How a potential on C6 polarizes the rest of phenylacetylene

Phenylacetylene, C₈H₆, is the planar ring C(CCH)–CH–CH–CH–CH–CH, numbered 1 to 6 in that order, with C7–C8 on C1. The ring atoms lie on a circle in the yz plane, with z pointing from its centre to C1 and numbers increasing from +z towards +y, and outside bonds are radial. Its bonds, and their symmetric copies, are C1–C2 = 1.41, C2–C3 = 1.40, C3–C4 = 1.40, C1–C7 = 1.43, C7–C8 = 1.21 and C–H = 1.09 Å. Ĥ is the Coulomb Hamiltonian of 8 π electrons (46 more are frozen) in 8 orbitals: π₁² π₂² π₃² π₄² of Hartree–Fock (RHF) in cc-pVDZ, and the 4 virtual π combinations closest to the STO-3G space. Its rounded integrals define a finite-basis problem, not the continuum one. Energies are in Eh, with totals counted from E(RHF) = −306.400 Eh. The Fock levels are π₁ −0.520 (24% on C1), π₂ −0.425 (34% on C7), π₃ −0.343, π₄ −0.317, π₅ 0.192, π₆ 0.232, π₇ 0.373 (28% on C7) and π₈ 0.489 (24% on C1). Percentages are uncertified weights of orbitals on atoms and, below, of vectors in excitations i → a of the RHF determinant (only the largest are listed).

ψ is the lowest of 924 ¹A₁ states (in C₂v), with energy E₀. Let O_b be the number of π electrons on atom b, in Löwdin-orthogonalized projections of the valence STO-3G functions. Adding −εO_a to Ĥ, where a is C6, changes ⟨O_b⟩ by εR_b to first order. Bound R_b, first when b is C8. Bounds are rounded outwards. Widths are taken from the printed bounds; other table entries, intermediate steps and diagnostics use unrounded values.

As an exception, the self-response's ratio to the uncoupled one comes from the printed numbers. Its range is rounded outwards.

R_b = 2⟨f|K⁻¹|g⟩, where K = Ĥ − E₀, and f and g are the parts of O_aψ and O_bψ orthogonal to ψ. An untimed diagonalization, then verified, supplies ψ and the gap in K ⪰ Δ for each symmetry in which f has a part:
symmetry | states | lowest state | Δ | f consists of | ‖f‖ | ‖g‖ | ⟨f, g⟩
¹A₁ | 923 | 22% π₂ → π₅ | 0.345 | 44% π₃ → π₆ and 16% π₁ → π₈ | 0.4297 | 0.5861 | −0.0123
¹B₂ | 840 | 39% π₃ → π₅ | 0.233 | 29% π₁ → π₆ and 25% π₃ → π₈ | 0.4221 | 0 | 0

For any x and y, with residuals r = f − Kx and s = g − Ky, J = ⟨f, y⟩ + ⟨x, s⟩ is off by ⟨r|K⁻¹|s⟩. As ‖2K⁻¹ − 1/Δ‖ ≤ 1/Δ, R_b lies in 2J + (⟨r, s⟩ ± ‖r‖‖s‖)/Δ, summed over symmetries (Barnsley–Robinson). With x = y = 0 this is (−0.01230 ± 0.4297×0.5861)/0.345 ≈ [−0.77, 0.70]. Taking x = f/ω, with f's mean excitation energy ω = 0.493 and 0.514, and y likewise, gives −0.0931 + (−0.002444 ± 0.1237×0.1138)/0.345 ≈ [−0.141, −0.059]. Later rows make J stationary in larger spaces: the span of O_cψ over all atoms c, or excitations of the determinant. Widths are relative to the uncertified R_b = −0.107.
x and y | dimension | ms | 2J | centre shift | ± | R_b | relative width | R_a
x = y = 0 | 0 | 9 | 0 | −0.036 | 0.73 | [−0.77, 0.70] | 1370% | [0.00, 2.60]
x ∝ f, y ∝ g | 2 | 12 | −0.0931 | −0.0071 | 0.0408 | [−0.141, −0.059] | 77% | [1.44, 1.60]
span of all O_cψ | 7 | 12 | −0.1019 | −0.0046 | 0.0194 | [−0.127, −0.087] | 37% | [1.45, 1.59]
singles | 16 | 20 | −0.094 | −0.02 | 0.323 | [−0.44, 0.21] | 607% | [1.21, 2.50]
up to doubles | 152 | 17 | −0.094 | −0.02 | 0.296 | [−0.41, 0.19] | 561% | [1.28, 2.31]
up to triples | 568 | 21 | −0.1069 | −0.0016 | 0.0252 | [−0.134, −0.083] | 48% | [1.50, 1.62]
up to quadruples | 1194 | 38 | −0.1072 | −0.0006 | 0.017 | [−0.125, −0.090] | 33% | [1.512, 1.570]
up to quintuples | 1610 | 74 | −0.107491 | −0.000022 | 0.000327 | [−0.10785, −0.10718] | 0.63% | [1.5195, 1.5213]

Pooling the symmetries, with one gap and total norms, would make the doubles' interval 2.1 times as wide. The 7 vectors made from the correlated ψ give an interval 15 times narrower than the 152 excitations of the determinant.

For all atoms, beside the uncertified sum over uncoupled RHF orbitals:
b | bonds from C6 | ⟨f, g⟩ | uncoupled | x ∝ f, y ∝ g | span of all O_cψ | up to quintuples | first of all the trial spaces to fix the sign
C6 | 0 | 0.3628 | 1.515 | [1.44, 1.60] | [1.45, 1.59] | [1.5195, 1.5213] | x ∝ f, y ∝ g
C1 | 1 | −0.1595 | −0.552 | [−0.70, −0.57] | [−0.683, −0.594] | [−0.64386, −0.64304] | x ∝ f, y ∝ g
C5 | 1 | −0.1762 | −0.613 | [−0.77, −0.62] | [−0.75, −0.63] | [−0.6993, −0.6976] | x ∝ f, y ∝ g
C2 | 2 | 0.0065 | 0.012 | [−0.01, 0.15] | [0.00, 0.14] | [0.0819, 0.0837] | up to triples
C4 | 2 | 0.0070 | 0.024 | [0.03, 0.14] | [0.044, 0.133] | [0.09615, 0.09697] | x ∝ f, y ∝ g
C7 | 2 | 0.0009 | 0.010 | [−0.016, 0.047] | [0.001, 0.035] | [0.01774, 0.01838] | span of all O_cψ
C3 | 3 | −0.0293 | −0.300 | [−0.33, −0.18] | [−0.32, −0.20] | [−0.2693, −0.2675] | x ∝ f, y ∝ g
C8 | 3 | −0.0123 | −0.095 | [−0.141, −0.059] | [−0.127, −0.087] | [−0.10785, −0.10718] | x ∝ f, y ∝ g

The signs provably alternate with the number of bonds. By the best bounds on R_a, the self-response is 1.00 to 1.01 times the uncoupled one.